Order of two Bloch levels at Γ in a hexagonal lattice with plane group p3m1

A particle in the infinite continuum has H = −∇² + V, with

V = 0.05 C₁ − 0.05 C₂ + 0.05 C₃
C₁ = cos x + cos y + cos(x − y)
C₂ = sin x − sin y − sin(x − y)
C₃ = sin 2x − sin 2y − sin(2x − 2y)

The coordinates are the phases bᵢ·r of the cell's reciprocal basis, so ∇² = ∂x² + ∂x∂y + ∂y², with energies in units of ħ²b₁²/2m. Reciprocal vectors G = (h, j) have integer entries, and |G|² = h² + hj + j².

At Bloch vector k = (0, 0), sector A is odd under (x, y) → (−y, −x) and (−x + y, y). Sector B is even under (−x + y, −x) and (−x + y, y). Bound their lowest levels, E_A and E_B, and Δ = E_B − E_A.

Bounds are rounded outwards (lower ones down, upper ones up), and each term in a sum's upper bound is rounded up. Percentages and bounds on Δ come from the printed numbers.

Term by term V ≥ −(0.05×3 + 0.05×3 + 0.05×3) = −0.45, and subdividing the cell proves V ≥ v = −0.335.

Sector A has symmetrized waves of kinetic energy 3, 7, 7, …, of which four are needed.

function | kinetic energy t | mean square
f₁ = sin(2x − y) − sin(x − 2y) − sin(x + y) | 3 | 3/2
f₂ = cos(3x − 2y) − cos(3x − y) − cos(2x − 3y) + cos(2x + y) + cos(x − 3y) − cos(x + 2y) | 7 | 3
f₃ = sin(3x − 2y) + sin(3x − y) − sin(2x − 3y) − sin(2x + y) − sin(x − 3y) − sin(x + 2y) | 7 | 3
f₄ = cos(4x − 3y) − cos(4x − y) − cos(3x − 4y) + cos(3x + y) + cos(x − 4y) − cos(x + 3y) | 13 | 3

C₁f₁ = (1/2) f₃
C₂f₁ = (1/2) f₂
C₃f₁ = (1/2) f₂ + (1/2) f₄
Vf₁ = 0.025 f₃ + 0.025 f₄

So f₁ has energy θ = 3, and squared couplings (after normalization) w₃ = 0.025²×2 = 0.00125 and w₄ = 0.025²×2 = 0.00125. Orthogonal to f₁, H ≥ t + v ≥ 7 − 0.335 = 6.665. By the Schur complement, any E below 6.665 with Σ w/(t + v − E) ≤ θ − E is a lower bound. At E = 2.9995 the sum is 0.00125/3.6655 + 0.00125/9.6655 ≤ 0.00035 + 0.00013 = 0.00048, and θ − E = 0.0005, so E_A ≥ 2.9995. Temple's inequality, with variance Σw = 0.0025 and the second level at least 6.665, gives 3 − 0.0025/3.665 ≥ 2.9993. V averages 0.025 in f₃, so f₁ + u f₃ has energy (3 + 0.1 u + 14.05 u²)/(1 + 2 u²), and u = −0.0062 gives E_A ≤ 2.9997.

Sector B starts at t = 0, 1, 1, …, of which four are needed.

function | t | mean square
g₁ = 1 | 0 | 1
g₂ = cos x + cos y + cos(x − y) | 1 | 3/2
g₃ = sin x − sin y − sin(x − y) | 1 | 3/2
g₄ = sin 2x − sin 2y − sin(2x − 2y) | 4 | 3/2

C₁g₁ = g₂
C₂g₁ = g₃
C₃g₁ = g₄
Vg₁ = 0.05 g₂ − 0.05 g₃ + 0.05 g₄

Here θ = 0, and w₂ = 0.05²×(3/2) = 0.00375, w₃ = 0.05²×(3/2) = 0.00375 and w₄ = 0.05²×(3/2) = 0.00375. E must stay below 1 − 0.335 = 0.665. At E = −0.013 the sum is 0.0075/0.678 + 0.00375/3.678 ≤ 0.0111 + 0.0011 = 0.0122, and θ − E = 0.013, so E_B ≥ −0.013. Temple's inequality, with variance Σw = 0.01125, gives 0 − 0.01125/0.665 ≥ −0.017. V averages 0.05 in g₂, so g₁ + u g₂ has energy (0.15 u + 1.575 u²)/(1 + 1.5 u²), and u = −0.047 gives E_B ≤ −0.003.

So far −3.0127 ≤ Δ ≤ −3.0025, which already puts B lower. Now let P project on a sector's n functions of least kinetic energy, listed above or not. Ritz's upper bound ignores the rest. Schur's lower bound keeps the couplings to them, but lowers V to −0.335 among them. Aronszajn's lowers W = V + 0.335 ≥ 0 to WP(PWP)⁻¹PW, and also bounds the second level, which Temple's inequality needs.

sector | n | Ritz (upper) | Schur | Aronszajn | Temple | (upper − best lower)/splitting | time
A | 1 | 3.00000 | 2.99952 | 2.99953 | 2.99931 | 0.016% | 4 ms
A | 3 | 2.99969 | 2.99956 | 2.99956 | 2.99937 | 0.0043% | 3 ms
A | 8 | 2.99956443 | 2.99956442 | 2.99956442 | 2.99956439 | 3.3×10⁻⁷% | 4 ms
B | 1 | 0.000 | −0.013 | −0.012 | −0.017 | 0.40% | 3 ms
B | 3 | −0.0080 | −0.0093 | −0.0093 | −0.0127 | 0.043% | 2 ms
B | 8 | −0.0091301 | −0.0091313 | −0.0091313 | −0.0091405 | 4.0×10⁻⁵% | 2 ms

Hence −3.00869573 ≤ Δ ≤ −3.00869452, and B is lower. Among all the levels at this k (uncertified), E_B is band 1.

First-order perturbation theory gives Δ = −3. Second order gives 3 − 0.00125/4 − 0.00125/10 ≈ 2.9995625 for A, which is provably too low, by about 6.4×10⁻⁵% of |Δ|. For B it gives 0 − 0.0075/1 − 0.00375/4 ≈ −0.0084375, which is provably too high, by about 0.023% of |Δ|.

Against E_A ≈ 2.99956442, at n = 3 the Ritz value, 2.99968946, is 0.00012504 too high and the Schur bound, 2.99956010, is 0.00000432 too low. The omitted part of the state has mean kinetic energy 13 and mean potential −0.002 (uncertified), where the bound assumes −0.335. Giving every omitted function the least of their kinetic energies, 12, makes the Schur bound 2.99954517, which multiplies its error by 4.5. Using the floor −0.45 instead makes the Schur bound 2.99955854, which multiplies its error by 1.4.